Nine impenetrable particles of unequal masses

Point particles of masses 1, 2, 6, 3, 6, 2, 3, 4 and 3 keep that order in a hard box of length 1. H = −Σ(1/mᵢ)∂ᵢ², and ψ vanishes at every contact, so this is a billiard in a 9-simplex. Bound its ground energy E, in units of π².

Bounds are rounded outwards (lower ones down, upper ones up). Percentages come from the printed bounds.

Equal masses m are free fermions with E = 285/m, and adding mass lowers E, so 95/2 ≤ E ≤ 285.

Let s₀, …, s₉ be the gaps. Their product φ is positive, and its local energy Hφ/φ, whose minimum is a lower bound (Barta), is 2/(s₀s₁) + 1/(s₁s₂) + 1/(3s₂s₃) + 2/(3s₃s₄) + 1/(3s₄s₅) + 1/(s₅s₆) + 2/(3s₆s₇) + 1/(2s₇s₈) + 2/(3s₈s₉). Apply AM–GM with the weights (8, 5, 3, 5, 2, 5, 4, 3, 6)/41. The resulting monomial is least at s = (8, 13, 8, 8, 7, 7, 9, 7, 9, 6)/82, so π²E ≥ 8×41³/(6⁶·7²¹·8³²·9¹⁸·10¹⁰·12⁹·13¹³·15⁵·18⁹)^(1/41), or E ≥ 66.62.

Dropping the kinetic energy of every (k + 1)-th particle turns it into a wall that may stand anywhere. A block between walls costs e/length², and by Hölder the blocks together cost at least (Σ∛e)³. Unequal blocks are triangles and tetrahedra, certified by finite elements. Their e and all cube roots are rounded down.

k | frozen particles | blocks' masses and e | cost
1 | 1, 3, 5, 7, 9 | (2) 1/2; (3) 1/3; (2) 1/2; (4) 1/4 | (0.793 + 0.693 + 0.793 + 0.629)³ ≥ 24.59
1 | 2, 4, 6, 8 | (1) 1; (6) 1/6; (6) 1/6; (3) 1/3; (3) 1/3 | (1 + 0.550 + 0.550 + 0.693 + 0.693)³ ≥ 42.36
2 | 1, 4, 7 | (2, 6) 1.555; (6, 2) 1.555; (4, 3) 1.450 | (1.158 + 1.158 + 1.131)³ ≥ 40.95
2 | 2, 5, 8 | (1) 1; (6, 3) 1.214; (2, 3) 2.062; (3) 1/3 | (1 + 1.066 + 1.272 + 0.693)³ ≥ 65.49
2 | 3, 6, 9 | (1, 2) 3.643; (3, 6) 1.214; (3, 4) 1.450 | (1.538 + 1.066 + 1.131)³ ≥ 52.10
3 | 1, 5, 9 | (2, 6, 3) 4.622; (2, 3, 4) 4.953 | (1.665 + 1.704)³ ≥ 38.23
3 | 2, 6 | (1) 1; (6, 3, 6) 2.964; (3, 4, 3) 4.304 | (1 + 1.436 + 1.626)³ ≥ 67.02
3 | 3, 7 | (1, 2) 3.643; (3, 6, 2) 4.622; (4, 3) 1.450 | (1.538 + 1.665 + 1.131)³ ≥ 81.40
3 | 4, 8 | (1, 2, 6) 6.832; (6, 2, 3) 4.358; (3) 1/3 | (1.897 + 1.633 + 0.693)³ ≥ 75.31

Each particle moves in k of its k + 1 rows, so E ≥ 24.59 + 42.36 ≥ 66.95, E ≥ (40.95 + 65.49 + 52.10)/2 ≥ 79.27 and E ≥ (38.23 + 67.02 + 81.40 + 75.31)/3 ≥ 87.32. From above, try Πsᵃ, with a power a for each gap.

gap | adjacent Σ1/m | a | Σ(1/m)/(2a − 1) | mean s
s₀ | 1 | 7/4 | 2/5 | 4.5/40 = 0.113
s₁ | 1 + 1/2 = 3/2 | 2 | 1/2 | 5/40 = 0.125
s₂ | 1/2 + 1/6 = 2/3 | 3/2 | 1/3 | 4/40 = 0.100
s₃ | 1/6 + 1/3 = 1/2 | 5/4 | 1/3 | 3.5/40 = 0.088
s₄ | 1/3 + 1/6 = 1/2 | 5/4 | 1/3 | 3.5/40 = 0.088
s₅ | 1/6 + 1/2 = 2/3 | 3/2 | 1/3 | 4/40 = 0.100
s₆ | 1/2 + 1/3 = 5/6 | 3/2 | 5/12 | 4/40 = 0.100
s₇ | 1/3 + 1/4 = 7/12 | 3/2 | 7/24 | 4/40 = 0.100
s₈ | 1/4 + 1/3 = 7/12 | 3/2 | 7/24 | 4/40 = 0.100
s₉ | 1/3 | 5/4 | 2/9 | 3.5/40 = 0.088

With Σ(2a + 1) = 40 and the fourth column's sum, Dirichlet's integral gives π²E ≤ 39×38×(311/90)/4. A polynomial factor improves on it:

degree | terms | E ≤ | excess over 87.32 | time
0 | 1 | 129.8 | 49% | 6 ms
1 | 10 | 128.4 | 47% | 7 ms
2 | 55 | 118.3 | 35% | 10 ms
3 | 220 | 115.9 | 33% | 0.1 s

So 87.32 ≤ E ≤ 115.9, where the lower bound is that of k = 3. The last trial state has the mean gaps (0.113, 0.131, 0.100, 0.090, 0.090, 0.100, 0.106, 0.096, 0.095, 0.079).